Closed-walk bounds for the Γ-matrix Kitaev model on a partly triangle-decorated prismatic pentagonal lattice, K = (1, 3, 1, 1)

Spins 3/2, each with five anticommuting Hermitian matrices Γ that square to 1, sit on the infinite prismatic pentagonal lattice with an extra site joined to both ends of each bond of one kind. Its 2D cell has five sites (A1, A2, B, C1, C2), and A2(−1,0) is A2 shifted by (−1,0) cells. Each cell's nine bonds form four symmetry classes:
class 1, K₁ = 1: A1–A2, A1–A2(−1,0) (original bonds, making chains)
class 2, K₂ = 3: A1–C1, A1–C2, A2–C1, A2–C2(1,0) (making chains)
class 3, K₃ = 1: A1–B(0,−1), A2–B (original bonds, making three-site paths)
class 4, K₄ = 1: B–B(1,0) (original bonds, making chains)
A site uses a different Γ for each of its bonds in H = Σ K ΓᵢΓⱼ. Bound the ground-state energy per site, e, without assuming a flux sector.

Bounds are rounded outwards (lower ones down, upper ones up). Gaps come from the printed bounds.

Kitaev's mapping turns H into free Majorana fermions with conserved bond signs uᵢⱼ = −uⱼᵢ = ±1. For the best signs, e = −⟨|ε|⟩/2, averaged over the eigenvalues ε of Mᵢⱼ = iKuᵢⱼ. Row sums show |ε| ≤ 9. The moments μₙ = ⟨εⁿ⟩ count closed walks, and odd loops cancel against their reverses. Let w₁, w₂, w₃, w₄ be the mean product of iu around these loops, from −1 (π flux) to 1:
w₁: A1–A2–B–B(−1,0)–A2(−1,0)–C2, four hexagons a cell
w₂: A1–A2(−1,0)–B(−1,0)–B–A2–A1(1,0)–B(1,−1)–B(0,−1), two octagons a cell
w₃: A1–A2–A1(1,0)–A2(1,0)–B(1,0)–B–B(−1,0)–A2(−1,0), two octagons a cell
w₄: A1–A2–A1(1,0)–B(1,−1)–A2(1,−1)–A1(1,−1)–A2(0,−1)–B(0,−1), one octagon a cell
With ΣK² = 21 at A1, 4 at B and 18 at C1,
  μ₂ = 82/5
  μ₄ = 2434/5
  μ₆ = 82588/5 + (432/5)w₁
  μ₈ = 592514 + (38016/5)w₁ + (32/5)w₂ + (32/5)w₃ + (16/5)w₄
  μ₁₀ = 109596932/5 + 470304w₁ + 728w₂ + 864w₃ + 500w₄ + 6632v
where −1 ≤ v ≤ 1 averages the 26 further loops a cell that 10 steps can trace.

Cauchy–Schwarz gives e ≥ −√μ₂/2 ≥ −2.0249. An even polynomial that touches t = |ε| from above at 2 and 6 uses more:
  10944 + 3760t² − 92t⁴ + t⁶ − 12288t = (t − 2)²(t − 6)²(76 + 16t + t²) ≥ 0.
Averaging gives 12288⟨|ε|⟩ ≤ 44340 + (432/5)w₁, which is at most 222132/5, at w₁ = 1. So e ≥ −18511/10240 > −1.8078.

For a trial sector, take u = 1 along each bond as listed, but −1 on A1–C1, A1–B(0,−1) and A1(0,1)–A2(−1,1), repeated by (1,0) and (1,−2). Then w₁ = 1, w₂ = 1, w₃ = −1 and w₄ = −1, and this sector has μ₄ = 2434/5 and μ₆ = 16604. Hölder's inequality gives e ≤ −√(μ₂³/μ₄)/2 ≤ −1.5050, and polynomials under |ε| of degree 8, 12 and 60 give −1.6433, −1.6881 and −1.7366. An uncertified band sum is −1.7388.

Any even polynomial above |ε| on [0, 9] bounds e from below once every loop is given its worst flux. A linear program picks one of each degree, and Sturm's theorem checks it. The last two columns describe the uncertified optimum, and like the gap they use the loop relations.
degree | loop types | e ≥ | with loop relations | relative gap to −1.7366 | touches at t | w₁, w₂, w₃, w₄
2 | 0 | −2.0249 | −2.0249 | 17% | 4.0 | –
4 | 0 | −1.9385 | −1.9385 | 12% | 3.6, 9.0 | –
6 | 1 | −1.8064 | −1.8064 | 4.0% | 2.2, 5.9 | 1
8 | 4 | −1.7965 | −1.7965 | 3.4% | 2.0, 5.8, 9.0 | 1, 1, −1, −1
10 | 14 | −1.7690 | −1.7690 | 1.9% | 1.5, 4.5, 6.2 | 1, 1, −1, 1
12 | 45 | −1.7661 | −1.7661 | 1.7% | 1.5, 4.3, 6.2, 9.0 | 1, 1, −1, −1
14 | 171 | −1.7565 | −1.7562 | 1.1% | 1.2, 3.5, 5.4, 6.3 | 1, 1, −1, −1
Two loops of type 1 merge into one of type 2, whose sign is their product. That relation requires 2w₁ − w₂ ≤ 1. Without the relations, the optimum at degree 14 has w₁ = 1 and w₂ = −1, which makes the left side 3.

The best lower bound is the table's entry for degree 14 with loop relations, from a separate polynomial that isn't printed. So −1.7562 ≤ e ≤ −1.7366. The 0.0196 between the bounds is too wide for this energy argument to fix the sign of w₁, w₂ or w₃. Only w₁, w₂ and w₃ were tested in this way.